Using the spin of an open shell in a 2-RDM bound: 6 electrons in 6 orbitals of triplet cyclobutanone with its O–C2 bond stretched to 2.60 Å

Triplet cyclobutanone (C₄H₆O, SMILES O=C1CCC1, with its heavy atoms numbered from the left), with its O–C2 bond stretched from 1.26 to 2.60 Å. Bond lengths in Å: C2–C3 1.57. We keep 6 electrons in 6 atom-centred combinations of ROHF/6-31G orbitals of the triplet, and freeze the other 32. They are 1 = sp(C2→C3), 2 = sp(C3→C2), 3 = sp(C2), 4 = pz(O), 5 = p(O), 6 = p(C2).

H = Σ h_pq E_pq + ½ Σ (pq|rs)(E_pq E_rs − δ_qr E_ps), where E_pq = a_p†a_q + b_p†b_q, and a and b annihilate up and down electrons. Our bounds are for this finite model, defined by these rounded integrals, with h_pq = h_qp, (pq|rs) = (qp|rs) = (rs|pq) and all others zero. Repulsion integrals under 2 were replaced by their mean field. All energies are in millihartree.
h11 = −2360, h22 = −1850, h33 = −2388, h44 = −2169, h55 = −2203, h66 = −2173, h12 = −409, h13 = −130, h14 = −5, h15 = −3, h16 = 11, h23 = −80, h24 = −1, h25 = 3, h34 = −1, h35 = 33, h36 = 53, h56 = −15
(11|11) = 781, (11|22) = 464, (11|33) = 551, (11|44) = 192, (11|55) = 199, (11|66) = 600, (22|22) = 769, (22|33) = 307, (22|44) = 150, (22|55) = 153, (22|66) = 356, (33|33) = 662, (33|44) = 228, (33|55) = 241, (33|66) = 551, (44|44) = 825, (44|55) = 746, (44|66) = 202, (55|55) = 833, (55|66) = 210, (66|66) = 609
(12|12) = 13, (13|13) = 53, (16|16) = 56, (23|23) = 7, (26|26) = 2, (35|35) = 2, (36|36) = 82, (45|45) = 42
(11|12) = 18, (11|13) = 46, (11|14) = −2, (11|15) = −4, (11|16) = 2, (11|23) = 2, (11|35) = −3, (11|36) = −3, (11|56) = −4, (22|12) = 16, (22|13) = 35, (22|15) = −2, (22|16) = 2, (22|23) = −43, (22|35) = −2, (33|12) = −11, (33|13) = −12, (33|16) = 2, (33|23) = 26, (33|35) = −6, (33|36) = −2, (44|13) = −5, (44|14) = −3, (44|16) = −6, (44|23) = 7, (44|24) = 2, (44|25) = 2, (44|26) = −2, (44|35) = 19, (44|36) = −24, (44|56) = −5, (55|13) = −6, (55|14) = −2, (55|16) = −6, (55|23) = 8, (55|24) = 2, (55|25) = 2, (55|26) = −2, (55|35) = 21, (55|36) = −26, (55|56) = −6, (66|13) = 16, (66|15) = −2, (66|16) = 2, (66|23) = 11, (66|35) = −4, (66|36) = −3, (66|56) = −3
(12|13) = 9, (12|23) = −2, (13|23) = −9, (16|36) = 34, (26|36) = 4, (34|45) = 2, (36|56) = −2

How cheaply can we narrow the window on the energy E of the lowest triplet, and how much comes from its spin alone? The variational 2-RDM (two-electron reduced density matrix) lower bound, or bootstrap, is a semidefinite program. Its unknowns are the one- and two-body moments (expectation values), and it minimizes ⟨H⟩ under conditions that the true state meets. The moments that it finds, the minimizer, need not be those of any state. They can be taken real, and averaged over spin rotations. For an open shell, averaging over rotations makes the program smaller but the bound weaker. We start with the sum rules ⟨N⟩ = 6, ⟨E_pq N⟩ = 6⟨E_pq⟩ and ⟨S²⟩ = 2, and with ⟨O†O⟩ ≥ 0 for every O that removes two electrons (the P condition), adds two (Q) or moves one (G). Our plan from the start is to take the state with Sz = S in place of the average over rotations. In the first step we compare that with some cheap conditions, and then we set a target for the gap. At each later step we try further conditions, going on to larger ones, up to a limit, if none gains much. We shortlist them by their results, and from that list keep the cheapest that meets the target, or else the cheapest that gains at least half as much as the best.

For orbital 1, say, α1 = a1†a1, β1 = b1†b1, α1′ = 1 − α1, n1 = E11, m1 = 2 − n1, S1 is its spin, and s1 projects on single occupation. A configuration lists the number of electrons in each orbital. The upper bound comes from a trial state, here the lowest triplet eigenvector, at −8925.415. Its main configurations, with their weights rounded down, are 112110 55.5%, 022110 19.9%, 202110 17.8%, 111120 1.4%, 110112 1.3%, 111111 0.77%. Numbers are computed in floating point unless they are called proved. Proved bounds are rounded outwards. Unproved energies and gains can be off by 1 in their last digit, as we round them so that they add up. Working uses the printed numbers, an expectation value given without working uses the unrounded moments, and a 0 may be a small number rounded.

Step 1. P, Q and G give −8931.665, which leaves a gap of 6.250. We show a few of the moments, rounded, in units of 10⁻⁴. We mostly pick ones that differ a lot from the trial state's, or that a test below depends on.
moment | meaning | trial state | minimizer
m3n6 | holes in sp(C2) times electrons in p(C2) | 1065 | 1663
S3·S4 | spin correlation of sp(C2) and pz(O) | 58 | 237
S3·S5 | spin correlation of sp(C2) and p(O) | −61 | −516
S4·S6 | spin correlation of pz(O) and p(C2) | 7 | 148
S5·S6 | spin correlation of p(O) and p(C2) | −56 | −380
E13 | an electron from sp(C2) to sp(C2→C3) | 130 | 252
E53 | an electron from sp(C2) to p(O) | −1637 | −2033
Against the trial state, the minimizer changes the terms of H that move no electrons by +2.02. Among the others, it saves most on moving an electron from sp(C2) to p(O) (−4.26), then an electron from sp(C2) to sp(C2→C3) (−3.24), then two electrons from sp(C2→C3) and sp(C2) to p(C2) (−2.63).

In this step we search separately for inequalities that involve the total spin, and reserve up to two numbered tests for them, even if other kinds of test promise more. To find the other numbered tests, we scan thousands of simple inequalities at the minimizer, and pick a few that it breaks, favouring short ones with a large estimated gain.

(1) While pz(O) holds one electron, the other orbitals have spin ½ or 3/2, to make 1 in all. Then S4·S = ½(S² + S4² − (S − S4)²) is 1 or −½. So S4·S ≤ s4.
⟨S4·S⟩ = ⟨¾ s4 + S1·S4 + S2·S4 + S3·S4 + S4·S5 + S4·S6⟩ = ¾(9958) + 67 + 32 + 237 + 2340 + 148 = 10292.5
⟨s4 − S4·S⟩ = 9958 − 10292.5 = −334.5, which is impossible. The trial state gives 18.

(2) Let T = S1 + S2 + S4, the spin of sp(C2→C3), sp(C3→C2) and pz(O), and R = S − T. They must couple to spin 1, so T·S = ½(S² + T² − R²) is 0 if T² = 0, and otherwise has these ranges: T² = ¾, −½ to 1; T² = 2, −1 to 2; T² = 15/4, −3/2 to 5/2. So 2 + 4 T² − 5 T·S ≥ 0.
⟨T²⟩ = ⟨¾ s1 + ¾ s2 + ¾ s4 + 2 S1·S2 + 2 S1·S4 + 2 S2·S4⟩ = ¾(6048) + ¾(6089) + ¾(9958) + 2(−4531) + 2(67) + 2(32) ≈ 7707
⟨T·R⟩ = ⟨S1·S3 + S1·S5 + S1·S6 + S2·S3 + S2·S5 + S2·S6 + S3·S4 + S4·S5 + S4·S6⟩ = 29 + (−81) + 93 + (−13) + 79 + (−89) + 237 + 2340 + 148 = 2743
With T·S = T² + T·R, ⟨2 + 4 T² − 5 T·S⟩ = ⟨2 − T² − 5 T·R⟩ = 20000 − 7707 − 5(2743) = −1422, which is impossible. The trial state gives 124.

(3) X = α5 + α6 − α3′ takes integer values, so X(X − 1) ≥ 0.
⟨½X(X − 1)⟩ = ⟨α3′ − α3′α5 − α3′α6 + α5α6⟩ = 759 − 670 − 373 + 184 = −100, which is impossible. The trial state gives 13.1.

Erdahl's T1 condition is ⟨O†O + OO†⟩ ≥ 0 for any sum O of products of three annihilators. The three-body terms cancel. T2 is like T1, but for products of a creator followed by two annihilators. T2′ extends T2 by letting each of its two squares add its own single annihilators, on any of the same orbitals, to O. Three sets in braces give the orbitals for each of O's three factors. Doublet or quartet limits O to that spin.
A condition's cost is its number of Lagrange multipliers: one for an equation or inequality, and r(r + 1)/2 for each spin block with r rows, which makes 2034 for P, Q and G. Its least eigenvalue is that of its matrix at the current minimizer, in the moments' units, with a row for each distinct product of operators. Its gain is the rise in the bound when we add it and solve again.
Instead of averaging over rotations, we can take the member |ψ⟩ of the multiplet with Sz = S. Its up and down moments are then separate unknowns, the sum rules say that N↑ − 4, N↓ − 2 and S₊ = Σ a_p†b_p annihilate it, and each block has one change in Sz instead of one spin.
To search for good orbitals for a type of condition, we estimate the gains of many choices, solve with up to three of the most promising, and list the best. Other candidates may just take the orbitals of a numbered test. In all we solve with 16 conditions, and list 10.
condition | cost | least eigenvalue | gain
(1) alone | 1 | – | 0.418
(2) alone | 1 | – | 0.403
(1) for every choice of orbitals | 6 | – | 0.418
(3) for every choice of orbitals | 20 | – | 0.457
(2) for every choice of orbitals | 20 | – | 0.403
quartet T1 | 210 | −113 | 1.291
T1 on {2,6}{2,3,6}{1,3,5,6} | 328 | −109 | 3.162
T2 on {1,2,3,5}†{1,2}{1,2,3} | 606 | −65 | 2.327
T2′ on {1,2,3,5}†{1,2}{1,3} | 744 | −62 | 3.038
P, Q and G for Sz = S | 5772 | – | 3.418
Taking Sz = S gains most in this table, but we put a low cap on the others' cost. Adding all of T1 instead would gain 5.112 at a cost of 2695. As planned, we take Sz = S from now on, and the gap falls to 2.832. We set a target of 0.2.

Step 2.
moment | meaning | trial state | minimizer
m3 | holes in sp(C2) | 874 | 1083
s2 | sp(C3→C2) singly occupied | 5952 | 6033
α3 − β3 | spin density of sp(C2) | 316 | 416
α5 − β5 | spin density of p(O) | 9580 | 9419
E13 | an electron from sp(C2) to sp(C2→C3) | 130 | 155

The negative eigenvalues of the whole T1 matrix, over spin orbitals, add up to −650 in those units, with most weight on products of the orbitals 126 (11%), 336 (7%), 136 (7%) and 123 (6%). Those of T2 add up to −2981, led by 3†12 (6%), 6†12 (5%), 1†36 (4%) and 2†36 (4%).

(4) This tests the amplitude for moving two electrons from sp(C2) to sp(C2→C3) and sp(C3→C2) with the T1 operators u = a1a2b2, v = a3a6b6 and w = a2a3b3, writing (u,v) for ⟨u†v + vu†⟩.
(u,u) = ⟨α1α2β2 + α1′α2′β2′⟩ = ⟨1 − α1 − α2 − β2 + α1α2 + α1β2 + α2β2⟩ = 10000 − 4924 − 5076 − 5095 + 6 + 3024 + 2069 = 4
(v,v) = ⟨α3α6β6 + α3′α6′β6′⟩ = ⟨α3′ − α3′α6 − α3′β6 + α6β6⟩ = 333 − 331 − 237 + 240 = 5
(w,w) = ⟨α2α3β3 + α2′α3′β3′⟩ = ⟨α2 − α2α3′ − α2β3′ + α3′β3′⟩ = 5076 − 160 − 335 + 254 = 4835
(u,v) = 0
(u,w) = ⟨−a1†b2†b3a3⟩ = −197
(v,w) = ⟨−a6†b6†b3a2⟩ = 139
For O = 19u − 11v + w, (O,O) = 361(4) + 121(5) + 4835 − 418(0) + 38(−197) − 22(139) = −3660, which is impossible. The trial state gives 3836.

Braces limit O to some orbitals. We can ask that a few orbitals have a positive reduced density matrix, with only the electron numbers and spins that the other orbitals can complete. Its higher moments are new unknowns, shared with any other condition on those orbitals. Spin-resolved P, Q and G count only the part of O|ψ⟩ whose spin equals its Sz = M ≥ 0. With O′ = [S₊, O] and O″ = [S₊, O′], its squared norm is ⟨O†O⟩ − ⟨O′†O′⟩/(2M + 2) + ⟨O″†O″⟩/(2(2M + 2)(2M + 3)).
We solve with 11 conditions, and list 8.
condition | cost | least eigenvalue | gain
(4) with any coefficients | 6 | −8.0 | 0.124
density matrix of {1,2} | 26 | – | 0.006
T2 on {1,2} | 116 | −0.57 | 0.001
T1 on {2,6}{1,2,6}{1,3,6} | 440 | −34 | 1.358
T2 on {2,3}†{1,3}{2,3} | 462 | −27 | 0.707
spin-resolved P | 906 | −4.5 | 0.026
spin-resolved Q | 906 | −4.7 | 0.009
spin-resolved G | 3960 | −25 | 0.262
We keep T1 on {2,6}{1,2,6}{1,3,6}, and the gap falls to 1.474.

Step 3.
moment | meaning | trial state | minimizer
m3 | holes in sp(C2) | 874 | 954
n6 | electrons in p(C2) | 634 | 706
α3 − β3 | spin density of sp(C2) | 316 | 350
α5 − β5 | spin density of p(O) | 9580 | 9523
E61E63 | electrons from sp(C2→C3) to p(C2) and from sp(C2) to p(C2) | −182 | −291

The negative eigenvalues of T1 add up to −305, led by 136 (7%), 336 (7%), 366 (6%) and 236 (5%). Those of T2 add up to −1564, led by 1†36 (4%), 3†12 (4%), 6†12 (4%) and 2†36 (3%).

We solve with 9 conditions, and list 7.
condition | cost | least eigenvalue | gain
density matrix of {1,2} | 26 | – | 0.000
T2 on {1,2} | 116 | 2.2 | 0.000
T2 on {2,3}†{1,3}{2,3} | 462 | −10 | 0.184
T1 on {1,3}{1,2,6}{2,3,6} | 526 | −25 | 0.698
spin-resolved Q | 906 | −1.6 | 0.008
spin-resolved P | 906 | −2.0 | 0.006
spin-resolved G | 3960 | −6.4 | 0.082
We keep T1 on {1,3}{1,2,6}{2,3,6}, and the gap falls to 0.776.

Step 4.
moment | meaning | trial state | minimizer
m3 | holes in sp(C2) | 874 | 934
α5 − β5 | spin density of p(O) | 9580 | 9533
α6 − β6 | spin density of p(C2) | 110 | 136
S2·S4 | spin correlation of sp(C3→C2) and pz(O) | 1 | 14
E53 | an electron from sp(C2) to p(O) | −1637 | −1686
Against the trial state, the minimizer changes the terms of H that move no electrons by −0.08. Among the others, it saves most on moving an electron from sp(C2) to p(O) (−0.56), then an electron from sp(C2) to sp(C2→C3) (−0.43), then an electron from sp(C2) to sp(C3→C2) (−0.33).

The negative eigenvalues of T1 add up to −163, led by 136 (8%), 356 (8%), 126 (6%) and 236 (5%). Those of T2 add up to −754, led by 1†36 (4%), 6†36 (4%), 2†36 (4%) and 2†12 (3%).

We solve with 11 conditions, and list 8.
condition | cost | least eigenvalue | gain
T1 on {3,5,6} | 92 | −1.1 | 0.000
T2 on {1,2} | 116 | 3.5 | 0.000
density matrix of {1,2,3} | 205 | – | 0.367
T2′ on {1,2} | 216 | 2.1 | 0.000
T2 on {2,3}†{1,3}{2,3} | 462 | −2.2 | 0.015
spin-resolved P | 906 | −1.1 | 0.002
spin-resolved Q | 906 | −1.8 | 0.005
spin-resolved G | 3960 | −7.7 | 0.059
The last addition has cut the gain of T2 on {2,3}†{1,3}{2,3} from 0.184 to 0.015. We keep the density matrix of {1,2,3}, and the gap falls to 0.409.

Step 5.
moment | meaning | trial state | minimizer
m3 | holes in sp(C2) | 874 | 927
n6 | electrons in p(C2) | 634 | 677
α3 − β3 | spin density of sp(C2) | 316 | 343
α5 − β5 | spin density of p(O) | 9580 | 9535
E53 | an electron from sp(C2) to p(O) | −1637 | −1680

The negative eigenvalues of T1 add up to −102, led by 126 (9%), 136 (7%), 236 (6%) and 123 (5%). Those of T2 add up to −391, led by 3†12 (4%), 1†36 (3%), 2†36 (3%) and 6†12 (3%).

We solve with 28 conditions, and list 12. From a long list like this one we also drop some at random, but never the best of all.
condition | cost | least eigenvalue | gain
density matrix of {1,2,5} | 205 | – | 0.041
density matrices of {1,2,4}, {1,2,5}, {1,3,5} and {2,3,4} | 820 | – | 0.070
spin-resolved Q | 906 | −1.5 | 0.005
spin-resolved P | 906 | −1.4 | 0.002
T1 on {1,2}{2,3,6}{1,2,5,6} | 1422 | −5.0 | 0.103
T2′ on {1,2,4} | 1896 | −1.5 | 0.001
T1 on {1,2,6}{1,2,6}{2,3,4,5,6} | 2180 | −4.3 | 0.127
T1 on {1,2,3,4,5} | 2660 | −3.4 | 0.066
spin-resolved G | 3960 | −3.8 | 0.039
T2 on {1,2,3,6} | 8432 | −2.3 | 0.040
all of T1 | 8610 | −7.8 | 0.325
T2 on {1,2,3,5}†{4,5}{2,3,5,6} | 8644 | −5.5 | 0.034
We keep all of T1, and the gap falls to 0.084.

That meets the target. All three spin-resolved conditions, in place of our additions, would leave 2.549. Leaving out each addition in turn would lose 0.000, 0.000, 0.112 and 0.325. So T1 on {1,3}{1,2,6}{2,3,6}, the costliest that the target can spare, could now be dropped, which would save 526 and leave a gap of 0.084. For comparison, P, Q and G for Sz = S would leave 0.196 with all of T1 at a cost of 8610, or 0.006 with all of T2′ at a cost of 109632.

For the conditions that we kept, the Lagrange multipliers write H as a constant plus terms with nonnegative expectation values (a sum-of-squares certificate, too long to print). Rounding them and the trial state, checking in exact arithmetic and rounding the result outwards proves −8925.500 ≤ E ≤ −8925.415.
Evaluating the certificate in the trial state shows where the remaining gap is, rounded so as to add up: 0.003 in P, 0.020 in Q, 0.028 in G, 0.007 in the density matrix of {1,2,3} and 0.026 in all of T1. The other conditions have under 0.001 each.